Ground-state bootstrap of an anharmonic well in a magnetic field

A spinless particle of unit mass and charge moves in ℝ², with ħ = 1, in a uniform field B = 2 across the plane. H = ½(p − A)² + V, with A = ½B(−y, x) and
  V = (x² + y²) − 0.5(x² + y²)² + 0.5x²y² + 0.5(x² + y²)³.
Bound the ground energy E₀ on both sides.

Bounds, including those on V and trial energies, are rounded outwards (lower ones down, upper ones up). Widths and growth factors come from the printed numbers, and keep two significant digits.

Expanded,
  H = 0.5p_x² + 0.5p_y² − xp_y + yp_x + 0.5x⁶ + 1.5x⁴y² + 1.5x²y⁴ + 0.5y⁶ − 0.5x⁴ − 0.5x²y² − 0.5y⁴ + 1.5x² + 1.5y².
Means are averaged over the symmetries (x, y) → (−x, −y); y → −y with complex conjugation; (x, y) → (y, −x). The equations of motion are
  i[H, x] = p_x + y
  i[H, y] = p_y − x
  i[H, p_x] = p_y − 3x⁵ − 6x³y² − 3xy⁴ + 2x³ + xy² − 3x
  i[H, p_y] = −p_x − 3x⁴y − 6x²y³ − 3y⁵ + x²y + 2y³ − 3y
and stationarity gives
  O = xp_x: ⟨p_x²⟩ + ⟨xp_y⟩ + ⟨yp_x⟩ − 3⟨x⁶⟩ − 6⟨x⁴y²⟩ − 3⟨x²y⁴⟩ + 2⟨x⁴⟩ + ⟨x²y²⟩ − 3⟨x²⟩ = 0
  O = yp_y: ⟨p_y²⟩ − ⟨xp_y⟩ − ⟨yp_x⟩ − 3⟨x⁴y²⟩ − 6⟨x²y⁴⟩ − 3⟨y⁶⟩ + ⟨x²y²⟩ + 2⟨y⁴⟩ − 3⟨y²⟩ = 0
No operator lowers the ground energy, so ⟨O†[H, O]⟩ ≥ 0:
  O = x − iy: −⟨xp_y⟩ + ⟨yp_x⟩ + ⟨x²⟩ + ⟨y²⟩ + 1 ≥ 0
  O = p_x + ip_y: −⟨p_x²⟩ − ⟨p_y²⟩ + 3⟨x⁵p_y⟩ − 3⟨x⁴yp_x⟩ + 6⟨x³y²p_y⟩ − 6⟨x²y³p_x⟩ + 3⟨xy⁴p_y⟩ − 3⟨y⁵p_x⟩ − 2⟨x³p_y⟩ + ⟨x²yp_x⟩ − ⟨xy²p_y⟩ + 2⟨y³p_x⟩ + 3⟨xp_y⟩ − 3⟨yp_x⟩ + 9⟨x⁴⟩ + 18⟨x²y²⟩ + 9⟨y⁴⟩ − 3.5⟨x²⟩ − 3.5⟨y²⟩ + 3 ≥ 0
  O = p_x − ip_y: ⟨p_x²⟩ + ⟨p_y²⟩ − 3⟨x⁵p_y⟩ + 3⟨x⁴yp_x⟩ − 6⟨x³y²p_y⟩ + 6⟨x²y³p_x⟩ − 3⟨xy⁴p_y⟩ + 3⟨y⁵p_x⟩ + 2⟨x³p_y⟩ − ⟨x²yp_x⟩ + ⟨xy²p_y⟩ − 2⟨y³p_x⟩ − 3⟨xp_y⟩ + 3⟨yp_x⟩ + 9⟨x⁴⟩ + 18⟨x²y²⟩ + 9⟨y⁴⟩ − 3.5⟨x²⟩ − 3.5⟨y²⟩ + 3 ≥ 0
  O = p_x − ix: −⟨p_x²⟩ + ⟨xp_y⟩ − ⟨yp_x⟩ − 3⟨x⁶⟩ − 6⟨x⁴y²⟩ − 3⟨x²y⁴⟩ + 9.5⟨x⁴⟩ + 10⟨x²y²⟩ + 1.5⟨y⁴⟩ − 6⟨x²⟩ − 0.5⟨y²⟩ + 2 ≥ 0
  O = p_y − iy: −⟨p_y²⟩ + ⟨xp_y⟩ − ⟨yp_x⟩ − 3⟨x⁴y²⟩ − 6⟨x²y⁴⟩ − 3⟨y⁶⟩ + 1.5⟨x⁴⟩ + 10⟨x²y²⟩ + 9.5⟨y⁴⟩ − 0.5⟨x²⟩ − 6⟨y²⟩ + 2 ≥ 0
Products of x and p are Weyl-ordered.

The lowest Landau level and V ≥ −0.001, which a sum of squares proves, give E₀ ≥ 0.999. With mixed moments, H equals 1.763 + v†Gv, where the positive pivots of G's Gaussian elimination show that it is a sum of squares:
  v = (p_y, ip_x, iy³, ix²y, x³, iy, x), G = [0.5, −0.249, −0.149, −0.33, 0, −0.83, −0.5; −0.249, 0.5, 0, 0, 0.068, 0.5, 0.933; −0.149, 0, 0.5, 0.75, −0.013, −0.25, 0.014; −0.33, 0, 0.75, 1.5, −0.03, −0.25, 0.032; 0, 0.068, −0.013, −0.03, 0.5, 0.016, −0.25; −0.83, 0.5, −0.25, −0.25, 0.016, 1.947, 0.988; −0.5, 0.933, 0.014, 0.032, −0.25, 0.988, 2.034], pivots ≈ 0.50, 0.38, 0.44, 0.34, 0.49, 0.0047, 0.0031
So E₀ ≥ 1.763.

By themselves, squares O†O with O above weight 3 add nothing, since their leading terms can't cancel. They count in the rows that impose both ⟨O†O⟩ ≥ 0 and ⟨O†[H, O]⟩ ≥ 0. The weights are 1 for x and y and 3 for each momentum. The table has the least and greatest ⟨H⟩ that the constraints allow, for all O up to a weight, from exactly checked semidefinite duals. The width between them is relative to E₀ − min V ≈ 1.86.

constraints | free moments | lower | upper | width | seconds
squares only | 9 | 1.780 | none | — | 0.02
both, weight 3 | 11 | 1.780 | 2.21 | 0.23 | 0.06
both, weight 4 | 18 | 1.838 | 1.897 | 0.032 | 0.08
both, weight 5 | 28 | 1.85548 | 1.8584 | 0.0016 | 0.2
both, weight 6 | 37 | 1.856027 | 1.856097 | 3.8×10⁻⁵ | 0.8
both, weight 7 | 52 | 1.85605639 | 1.85605650 | 5.9×10⁻⁸ | 2

A trial state with 46 oscillator states a mode gives E₀ ≤ 1.85605641. With constraints left out at weight 5, each bound's distance from the opposite end of the best interval, [1.85605639, 1.85605641], grows by the factor in brackets:

restriction | lower | upper
momenta appear in no product | 1.842 (×24) | 2.18 (×140)
no O above weight 3 mixes variables | 1.837 (×33) | 1.928 (×31)
⟨O†[H, O]⟩ ≥ 0 only to weight 4, stationarity kept | 1.85548 (×1.0) | 1.873 (×7.2)
⟨O†O⟩ only to weight 4 | 1.839 (×30) | 1.893 (×16)

With ⟨H⟩ at most the trial state's energy, the constraints bound other means, beside uncertified values.

mean of | certified at weight 5 | an optimum with squares only
L = xp_y − yp_x | [−0.00014, 0.00069] | 0.00022
x² + y² | [0.4675, 0.4696] | 0.49
(x² + y²)² | [0.4059, 0.4074] | 0.48

The trial states (x + iy)ᵐ exp(−(x² + y²)/4v) have energies
  m = 0: 0.25/v + 3v − 3.5v² + 24v³ ≤ 1.883 at v = 0.22
  m = 1: 0.5/v − 1 + 6v − 10.5v² + 96v³ ≤ 3.048 at v = 0.2
At B = 0, weight 5 and a trial state put the ground energy in [1.6109, 1.6122], so the diamagnetic shift is in [0.24385, 0.24516]. In other fields, at weight 5:

B | E₀ | ⟨xp_y − yp_x⟩
1 | [1.6741, 1.6779] | [−0.0008, 0.0015]
3 | [2.1343, 2.1363] | [−0.0002, 0.0017]
4 | [2.4851, 2.4864] | [−0.0001, 0.0014]